The ground-state spin of Mn₁₀Cr₄ as a polyhedron of 8 triangles and 8 quadrilaterals

Sites 1, 2, 3, 5, 7, 9, 11, 12, 13, 14 are Mn²⁺ (s = 5/2); sites 4, 6, 8, 10 are Cr³⁺ (s = 3/2). H = Σ J Sᵢ·Sⱼ over 28 bonds (model values, cm⁻¹):
J = 16 on 4–6, 4–10, 6–8, 8–10
J = 8 on 1–4, 1–6, 3–4, 3–10, 4–5, 4–14, 5–6, 6–7, 6–13, 7–8, 8–9, 8–11, 8–13, 9–10, 10–11, 10–14
J = 2 on 1–2, 2–3, 2–7, 2–9, 5–12, 11–12, 12–13, 12–14
Without diagonalizing, which total spin from 0 to 31 has the least energy E(S)? M is the total Sᶻ.

Bounds, including those in the coupled state's steps, are rounded outwards (lower ones down, upper ones up). Differences and the percentage come from the printed bounds.

Lieb–Mattis fails on the loop 1–4–6–1, with its 3 antiferromagnetic bonds. A best collinear state turns 2, 4, 6, 8, 10, 12 down and frustrates 4–6, 4–10, 6–8, 8–10, for an energy −724 + 2×144 = −436 and |M| = 9.

S(A) sums the spins on the sites A, and a ⊗ b → c gives the sizes of two spins and of their sum. In a coupled state Sᵢ acts as gᵢS(A) (projection theorem), with g = 1 at first. Joining A to B adds the energy K times the product S(A)·S(B), where K = Σ J gᵢgⱼ over the bonds between them:
  Align S(1,5) to 5: g = 1/2.
  Align S(2,6,12) to 13/2: g = 3/13 for s = 3/2 and 5/13 for s = 5/2.
  Align S(3,11,14) to 15/2: g = 1/3.
  Align S(7,9,13) to 15/2: g = 1/3.
  S(3,11,14) with S₁₀, 15/2 ⊗ 3/2 → 6: product (42 − 63.75 − 3.75)/2 = −12.75, K = 3×8×(1/3) = 8, energy −102; g scales by (63.75 − 12.75)/42 = 17/14 and −3/14.
  S(7,9,13) with S₈, 15/2 ⊗ 3/2 → 6: product (42 − 63.75 − 3.75)/2 = −12.75, K = 3×8×(1/3) = 8, energy −102; g scales by (63.75 − 12.75)/42 = 17/14 and −3/14.
  S(1,5) with S(3,10,11,14), 5 ⊗ 6 → 11: product (132 − 30 − 42)/2 = 30, K = 0, energy 0; g scales by (30 + 30)/132 = 5/11 and 6/11.
  S(1,3,5,10,11,14) with S₄, 11 ⊗ 3/2 → 19/2: product (99.75 − 132 − 3.75)/2 = −18, K = 2×8×(5/22) + 2×8×(17/77) + 16×(−9/77) = 408/77, energy −7344/77; g scales by (132 − 18)/99.75 = 8/7 and −1/7.
  S(1,3,4,5,10,11,14) with S(7,8,9,13), 19/2 ⊗ 6 → 31/2: product (255.75 − 99.75 − 42)/2 = 57, K = 16×(−3/14)×(−72/539) + 8×(−72/539)×(17/42) + 8×(−3/14)×(136/539) < −0.40710, energy < −23.204; g scales by (99.75 + 57)/255.75 = 19/31 and 12/31.
  S(1,3,4,5,7…11,13,14) with S(2,6,12), 31/2 ⊗ 13/2 → 9: product (90 − 255.75 − 48.75)/2 = −107.25, K > 1.500121, energy < −160.887.
So min E ≤ −2×102 − 7344/77 − 23.204 − 160.887 < −483.46, with S = 9. A matrix-product state certifies E(9) ≤ −507.36. Any sector with a lower bound above that is out.

Split H − (64/3)M into solvable pieces and their symmetry images, whose minima add up to a lower bound. M′ is a piece's own M:
  (2/3) S₂·S(1,3,7) − (16/3)M′ is least at 5/2 ⊗ 15/2 → 7: (2/3)×(−33/4) − (16/3)×7 = −257/6 [8 images]
  4 S(1,4,6)² − (16/3)M′ is least at spin 1/2: 4×(3/4) − (16/3)×(1/2) = 1/3 [8 images]
Bonds in several pieces get their full J: 3×2/3 = 2 on 1–2; 2×8 = 16 on 4–6 (and bonds equivalent by symmetry). The pieces' fields total 4×16/3 = 64/3 on every site. Subtract the squares' s(s+1) terms, 520. The sum is −8×257/6 + 8×1/3 − 520 = −860, so at M = S, E(S) ≥ −860 + (64/3)S. That reaches −507.36 at S ≈ 16.53, and excludes S ≥ 17.

A moment bound minimizes ⟨H⟩ requiring only ⟨O†O⟩ ≥ 0 for spin polynomials O of a given degree (at degree 3, scalars and vectors on connected sites), and that S² acts as S(S+1) in the moments used. Optimality adds two facts about a sector's lowest state: ⟨[H, Sᵢ·Sⱼ×Sₖ]⟩ = 0, and ⟨[O, [H, O]]⟩ ≥ 0 for O = Σ c Sᵢ·Sⱼ. Certified bounds on E(S) (costs are for S = 9), with a dash where one wasn't run:
S | multiplets | degree 1 (13 moments, <0.1 s) ≥ | degree 2 (350, 0.6 s) ≥ | + optimality (350, 1 s) ≥ | + degree 3 (2554, 14 s) ≥ | trial ≤
0 | 1.4×10⁷ | −567.59 | −444.65 | – | – | –
1 | 4.2×10⁷ | −579.13 | −451.86 | – | – | –
2 | 6.7×10⁷ | −587.57 | −459.20 | – | – | –
3 | 8.6×10⁷ | −595.80 | −466.61 | – | – | –
4 | 9.9×10⁷ | −603.88 | −474.09 | – | – | –
5 | 1.1×10⁸ | −611.82 | −481.66 | – | – | –
6 | 1.1×10⁸ | −619.74 | −489.31 | – | – | –
7 | 1.0×10⁸ | −627.65 | −497.02 | – | – | –
8 | 9.2×10⁷ | −635.55 | −504.72 | −504.05 | −499.57 | −497.46
9 | 8.0×10⁷ | −643.45 | −512.25 | −511.46 | −507.85 | −507.36
10 | 6.7×10⁷ | −651.35 | −512.76 | −511.12 | −505.39 | −504.06
11 | 5.3×10⁷ | −659.06 | −501.43 | – | – | −492.38
12 | 4.1×10⁷ | −656.54 | −486.86 | – | – | –
13 | 3.0×10⁷ | −641.34 | −470.93 | – | – | –
14 | 2.2×10⁷ | −624.11 | −453.75 | – | – | –
15 | 1.5×10⁷ | −605.65 | −435.35 | – | – | –
16 | 9,603,971 | −585.95 | −415.71 | – | – | –
The spins not listed are already excluded.

Degree 1 removes none; degree 2 removes S = 0 to 8 and 11 to 16; optimality removes none; degree 3 removes S = 10. E(9) is enclosed to 0.49 cm⁻¹ (0.097% of 507.36). So the ground state has S = 9, as the collinear state suggests. The lowest level of another spin lies between −505.39 + 507.36 = 1.97 and −504.06 + 507.85 = 3.79 cm⁻¹ higher.

Uncertified mean ⟨Sᶻᵢ⟩ at M = S = 9 in the last relaxation (trial state in brackets): 2.24 (2.25) on {1,3,5,7,9,11,13,14}, −2.23 (−2.23) on {2,12}, −1.12 (−1.13) on {4,6,8,10}. Over all sites they add up to M, apart from rounding.